Zero-point isotope shift between ⁹Be²⁸Si and ⁹Be²⁹Si

The ³Σ⁻ state of ⁹Be²⁸Si, not rotating and with electron spin ignored, is modelled in cm⁻¹ on the whole line by

H = −6.331117 d²/dx² + V, V = 12150y² + 1200y³ − 900y⁴ − 1200y⁵, y = 1 − e⁻ˣ < 1.

Here x = 1.6(r − 2.15) for a bond length r in Å, and the reduced mass 6.816417 u gives the kinetic coefficient K = 6.331117. V was fitted to CCSD(T)/def2-TZVPP energies from 1.81 to 2.72 Å (rms error 7 cm⁻¹ about its unrounded minimum) and made to keep a single well outside that range; the rounded numbers define H.

For ⁹Be²⁹Si (reduced mass 6.874192 u) V is the same and K = 6.277906. With E(K) the lowest eigenvalue, bound Δ = E(6.331117) − E(6.277906), and the rms spread of r in ⁹Be²⁸Si. All claims are about this model, not about experiment.

Bounds, including derived ones and any figure marked "at least", are rounded outwards (lower ones down, upper ones up). Percentages of Δ come from the printed bounds, and ⟨V⟩ is the printed upper bound less the kinetic energy.

Sturm's theorem gives V ≥ 11233(y + 0.00074)² − 0.09, a Morse curve, so at each K used below

E(K) ≥ 1.00074√(11233K) − K/4 − 0.09.

This is 265.2 for ⁹Be²⁸Si and 264.0 for ⁹Be²⁹Si. The state exp(−px − be⁻ˣ) has kinetic energy Kp/2. For ⁹Be²⁸Si, p = 43.27 and b = 43.7 give 136.9737 and ⟨V⟩ ≈ 138.5773, so E ≤ 275.5510, with energy variance 12.45. For ⁹Be²⁹Si, p = 43.47 and b = 43.9 give 136.4503 and ⟨V⟩ ≈ 137.9479, so E ≤ 274.3982, with energy variance 12.48. From V ≥ 11200y², the next levels are at least 784.6 and 781.3. Temple's inequality subtracts 12.45/509.05 and 12.48/506.90, leaving the lower bounds 275.5264 and 274.3734.

Subtracting gives −10 ≤ Δ ≤ 12 with the Morse bound, which does not even fix the sign. But H is linear in K, so E(K) is concave, and the slope Δ/0.053211 lies between those of chords reaching a distance h further out on either side, to fictitious masses. Errors in E are then multiplied by 0.053211/h, while curvature costs more as h grows. With h = 3, the Morse formula gives E(9.331117) ≥ 321.5 and E(3.277906) ≥ 191.1, so

(321.5 − 275.551)/3 ≤ Δ/0.053211 ≤ (274.3982 − 191.1)/3, or 0.81 ≤ Δ ≤ 1.48.

The table repeats this with three grades of bound on E, each also calculated at the fictitious masses. The last multiplies the trial state by a sextic in y (5 ms per mass), which gives [275.5439972, 275.5439977] and [274.3911373, 274.3911378] for the two real ones.

Δ from | Morse | Temple | Temple, 7 functions
subtraction | [−10, 12] | [1.128, 1.178] | [1.1528594, 1.1528604]
h = 3 | [0.81, 1.48] | [1.03, 1.35] | [1.03, 1.35]
h = 0.9 | [0.4, 1.8] | [1.110, 1.202] | [1.111, 1.201]
h = 0.3 | [−0.8, 3.0] | [1.132, 1.174] | [1.136, 1.170]
h = 0.06 | [−9, 11] | [1.125, 1.179] | [1.147, 1.159]
h = 0.01 | [−55, 57] | [1.02, 1.29] | [1.1499, 1.1558]

With the Morse bound, chords at h = 3 narrow the width from 1910% of Δ to 58%. With Temple's, chords at h = 0.3 narrow the width from 4.3% of Δ to 3.6%. With 7 functions, subtraction (8.7×10⁻⁵% of Δ) beats the best chords (0.51%, at h = 0.01). The table's best ends give 1.1528594 ≤ Δ ≤ 1.1528604 cm⁻¹. The harmonic rule √12150·(√6.331117 − √6.277906) = 1.16798 is too high by at least 0.015; less the Morse term 0.053211/4 it is 1.15468, too high by at least 0.0018.

The slope dE/dK is ⟨−d²/dx²⟩. Chords to K = 6.331117 ± 0.006, with 11 functions, put it between 21.6144 and 21.6248, so Heisenberg's inequality gives Var x ≥ 1/(4·21.6248). In the other direction, the sum rule Σₙ(Eₙ − E₀)|x₀ₙ|² = 6.331117 gives Var x ≤ 6.331117/(E₁ − E₀). From V ≥ 11200y², E₂ ≥ 1291, and Lehmann's method with 10 functions proves E₁ − E₀ ≥ 542.237. Dividing by the scale 1.6 Å⁻¹, the rms spread of r in ⁹Be²⁸Si lies in [6.720, 6.754] pm. A grid solution has 6.737 pm, with 0.98% of the sum rule beyond n = 1 (both uncertified). The harmonic value 6.6771 pm is too low by at least 0.042 pm.

Gaps and ratios use the printed bounds unless stated. Intermediate decimals and uncertified values are each rounded from full precision.